Bazley's bounds for two particles on a 3-sphere, with van der Waals repulsion

Two spin-½ fermions on the surface of a 3-sphere in ℝ⁴ have H = −½(∇₁² + ∇₂²) + V, with V = 100/r⁶ along the chord r, for unit radius. E is the lowest level of symmetry ¹Fᵉ, whose states are functions of r times (ζ₁z₂ − ζ₂z₁)(ζ₁² − ζ₂²), with ζ = x + iy.

Bounds are rounded outwards (lower ones down, upper ones up); a tiny safety margin can shift even round values. Gaps come from the printed numbers.

Write the state as f(r) times the free state with orbital momenta 1 and 3. On f, H = 9 + K + V, and means ⟨…⟩ have the weight r⁶(4 − r²)^(5/2) on [0, 2]. Here Krᵏ = ¼k(k + 12) rᵏ − k(k + 5) rᵏ⁻², so Kr² = −14 + 7r². ⟨Krᵏ⟩ = 0 gives ⟨r⁻⁶⟩ = 1, ⟨r⁻⁴⟩ = 1/2, ⟨r⁻²⟩ = 3/5, ⟨r²⟩ = 2, ⟨r⁴⟩ = 9/2, ⟨r⁶⟩ = 11, ⟨r⁸⟩ = 143/5 and ⟨r¹⁰⟩ = 78.

K has eigenfunctions f₀ = 1 and f₁ = 1 − (1/2)r², at 0 and 7, and ⟨f₁²⟩ = ⟨1 − r² + (1/4)r⁴⟩ = 1 − 2 + 9/8 = 1/8. If P projects on the first n, Schwarz's inequality gives Bazley's V ≥ P(PV⁻¹P)⁻¹P. K plus this smaller operator is an n × n matrix with all other levels untouched, so its levels are lower bounds. V⁻¹ = r⁶/100 needs
⟨f₀|r⁶|f₀⟩ = ⟨r⁶⟩ = 11
⟨f₀|r⁶|f₁⟩ = ⟨r⁶ − (1/2)r⁸⟩ = 11 − 143/10 = −33/10
⟨f₁|r⁶|f₁⟩ = ⟨r⁶ − r⁸ + (1/4)r¹⁰⟩ = 11 − 143/5 + 39/2 = 19/10.
Normalized, V⁻¹ ≈ [[0.1100, −0.09334], [−0.09334, 0.1520]], which is inverted before rounding.
n = 1 gives the level 100/11 ≈ 9.091, but f₁ stays at 7, so only E − 9 ≥ 7.
For n = 2, inverting and adding K gives [[18.9810, 11.6556], [11.6556, 20.7363]], with lowest eigenvalue 19.85865 − √(0.87765² + 11.6556²) ≈ 8.170 < 16, so E − 9 ≥ 8.170.

From above, ⟨1/r⁶ − (1/2)/r⁴⟩ = 1 − 1/4 = 3/4 and ⟨1/r⁶ − 1/r⁴ + (1/4)/r²⟩ = 1 − 1/2 + 3/20 = 13/20 give the Ritz matrix [[100.000, 212.132], [212.132, 527.000]], with lowest eigenvalue 313.5 − √(213.5² + 212.132²) ≈ 12.531. Here are the bounds on E − 9, with gaps relative to V's shift of this level, about 8.55.
n | lower | upper | gap
1 | 7.000 | 100.001 | 1088%
2 | 8.170 | 12.532 | 51%
4 | 8.546 | 8.594 | 0.56%
8 | 8.54889 | 8.54912 | 0.0027%
16 | 8.548930624 | 8.548930704 | 9.4×10⁻⁷%
32 | 8.54893063462 | 8.54893063463 | 1.2×10⁻¹⁰%
Altogether 17.54893063462 ≤ E ≤ 17.54893063463.